Josephson array at offset charge 1/2 on the cross-linked ladder: moment bootstrap

On the infinite cross-linked ladder (two legs, with both diagonals in every square), each site has a phase θ and an integer charge n = −i∂/∂θ. A site has 2 leg bonds, 1 rung bond and 2 diagonal bonds. With ν = n − 1/2 and θ_ij = θ_i − θ_j,
H = ½ Σ ν_i² + 0.1 Σ_⟨ij⟩ ν_i ν_j − ¼ Σ_leg cos θ_ij − (1/8) Σ_rung cos θ_ij − ½ Σ_diagonal cos θ_ij.
Bound the ground-state energy per site, e.

Bounds and proved ranges are rounded outwards (lower ends down, upper ends up). Gaps come from the rounded bounds.

A first lower bound is an uncertainty relation. Let C + iS = ¼ Σ_leg exp i(θ − θ_j) + (1/8) exp i(θ − θ_rung) + ½ Σ_diagonal exp i(θ − θ_j) around a site, so that C² + S² ≤ 169/64. For A = ν − i(2/3)S, A†A ≥ 0 reads ν² ≥ (2/3)C − (4/9)S². Using 2ν_i ν_j ≥ −ν_i² − ν_j², a site's energy is at least ¼ν² − ½C ≥ (1/9)C² − (1/3)C − 169/576, so e ≥ −313/576. Using instead ν² ≥ 1/4 and C ≤ 13/8 gives −3/4.

Trial states give the upper bounds −0.2428 from a mean-field product with ⟨n⟩ = 0.50 and |⟨exp iθ⟩| = 0.78; −0.2602 from a product of clusters of 4 sites; −0.2712, −0.2835, −0.2866 and −0.2873 from matrix-product states of bond dimension 2, 4, 8 and 12.

The bootstrap works with the moments of a large periodic lattice's ground state, which stays a ground state when averaged over the space group, complex conjugation, the global phase and (θ, ν) → (−θ, −ν). Let 1 be a neighbour of site 0 across a leg bond, 2 be a neighbour across a rung bond and 3 be a neighbour across a diagonal bond, and average over the choices. Products are Weyl-ordered. Then
e = ½⟨ν²⟩ + 0.1⟨ν₀ν₁⟩ + 0.05⟨ν₀ν₂⟩ + 0.1⟨ν₀ν₃⟩ − ¼⟨cos(θ₀ − θ₁)⟩ − (1/16)⟨cos(θ₀ − θ₂)⟩ − ½⟨cos(θ₀ − θ₃)⟩.
Minimizing this under constraints that the ground state obeys gives a lower bound. For any operators O, the matrix ⟨O†O′⟩ is positive (positivity), and ⟨[H, O]⟩ = 0 (stationarity). As no O can lower the energy, the matrix G(O, O′) = ½⟨O†[H, O′] + O′†[H, O]⟩ is positive too (stability). For example,
G(ν, ν) = ¼⟨cos(θ₀ − θ₁)⟩ + (1/16)⟨cos(θ₀ − θ₂)⟩ + ½⟨cos(θ₀ − θ₃)⟩
G(exp(iθ), exp(iθ)) = 1/2

The first rung is positivity for the operators 1, ν₀, and ν_j and exp ±iθ_0j for the 5 neighbours j of site 0. Later rungs add stationarity and stability, which grow with the moments in use, and these groups of operators (not counting any that the first rung has):
phases (30 operators): exp iθ within seven steps
far (32 operators): ν and exp iθ_ij on bonds with an end within one step
two-step (28 operators): exp iθ_ik for two-step paths ijk that contain site 0
doubles (70 operators): exp 2iθ_ij on bonds at site 0, and exp ±i(θ_ji + θ_jk) for paths ijk that contain site 0
kicks (32 operators): exp iθ_i times 1, ν_i, ν_j or exp iθ_ij on the same bonds
currents (20 operators): ν_i exp ±iθ_ij there
integers: ⟨O†N(N − 1)O′⟩ is positive for phase factors O, as N = n₀ or n₀ + n_j is a whole number
Each dual certificate is checked in interval arithmetic. Its residual is controlled by a priori bounds from ⟨ν²⟩ ≤ 4.0, which holds because e is at most the energy of n = 0.

Each row keeps the earlier constraints. Where there was a choice, the first column shows the gap that each candidate would leave, and the best was taken. Gaps to −0.2873 are relative to the best trial state's gain over the state n = 0, which is 3/16 + 0.2873 = 0.4748.
gap if added | added | moments | largest matrix | e ≥ | gap | seconds (other candidates excluded)
– | first rung | 20 | 17 | −0.3793 | 19% | 0.02
phases 19%, far 17%, two-step 16%, doubles 9.8%, kicks 9.6%, currents 9.9%, integers 19%, stationarity 19%, stability 19% | kicks | 71 | 32 | −0.3331 | 9.6% | 0.03
phases 7.5%, far 7.7%, two-step 8.8%, doubles 9.5%, currents 9.6%, integers 9.6%, stationarity 9.5%, stability 8.9% | phases | 155 | 56 | −0.3228 | 7.5% | 0.09
far 7.3%, two-step 7.5%, doubles 7.1%, currents 7.5%, integers 7.5%, stationarity 7.3%, stability 7.0% | stability | 1259 | 56 | −0.3203 | 7.0% | 2
far 6.8%, two-step 6.9%, doubles 6.7%, currents 6.6%, integers 7.0%, stationarity 6.8% | currents | 1263 | 56 | −0.3184 | 6.6% | 2
far 5.8%, two-step 5.9%, doubles 4.8%, integers 6.4%, stationarity 6.3% | doubles | 2630 | 107 | −0.3100 | 4.8% | 9
far 4.3%, two-step 4.2%, integers 4.7%, stationarity 4.2% | stationarity | 2630 | 107 | −0.3073 | 4.2% | 14
far 3.7%, two-step 3.8%, integers 4.2% | far | 2958 | 139 | −0.3047 | 3.7% | 17
two-step 3.6%, integers 3.7% | two-step | 3031 | 155 | −0.3042 | 3.6% | 25
– | integers | 3147 | 155 | −0.3042 | 3.6% | 34
The last rung has 155 stationarity equations. Its gap is 4.6% without doubles, 4.2% without currents, 3.9% without stationarity, 3.9% without stability, 3.8% without far, 3.7% without phases, 3.7% without kicks, 3.7% without two-step and still 3.6% without integers.

Some optimal moments of the first and last rungs follow. They are uncertified, and quantities at an optimum use their unrounded values. Extremizing a moment on the last rung, with the energy held below the best trial state's, proves a range for it. A dash marks a first-rung moment that isn't in e, or a range that wasn't calculated.
moment | first rung | last rung | proved range
⟨ν²⟩ | 0.36 | 0.49 | 0.44 to 0.58
⟨cos(θ₀ − θ₁)⟩ | 0.64 | 0.64 | 0.54 to 0.67
⟨cos(θ₀ − θ₂)⟩ | 0.63 | 0.64 | 0.54 to 0.67
⟨cos(θ₀ − θ₃)⟩ | 0.679 | 0.659 | –
⟨ν₀ν₁⟩ | −0.061 | −0.075 | –
⟨cos(2θ₀ − 2θ₁)⟩ | – | 0.162 | –
In all, −0.3042 ≤ e ≤ −0.2873. Fitted to the last rung's moments, the operator A ≈ ν₀ − 0.31i Σ_leg sin θ_0j − 0.19i Σ_rung sin θ_0j − 0.45i Σ_diagonal sin θ_0j + 0.081i Σ_leg sin 2θ_0j + 0.041i Σ_rung sin 2θ_0j + 0.1i Σ_diagonal sin 2θ_0j has ⟨A†A⟩ = 0.0045 before rounding, against 0.49 for its first term alone, so its square is a nearly tight constraint.

With kicks, phases, stability, currents and doubles added, at other Josephson couplings:
factor | e ≥ | trial state's e | ⟨ν²⟩
1/4 | −0.016 | 0.045 | 0.008 to 0.35
1/2 | −0.084 | −0.049 | 0.05 to 0.45
2 | −0.878 | −0.853 | 0.59 to 0.86
4 | −2.161 | −2.138 | 0.97 to 1.22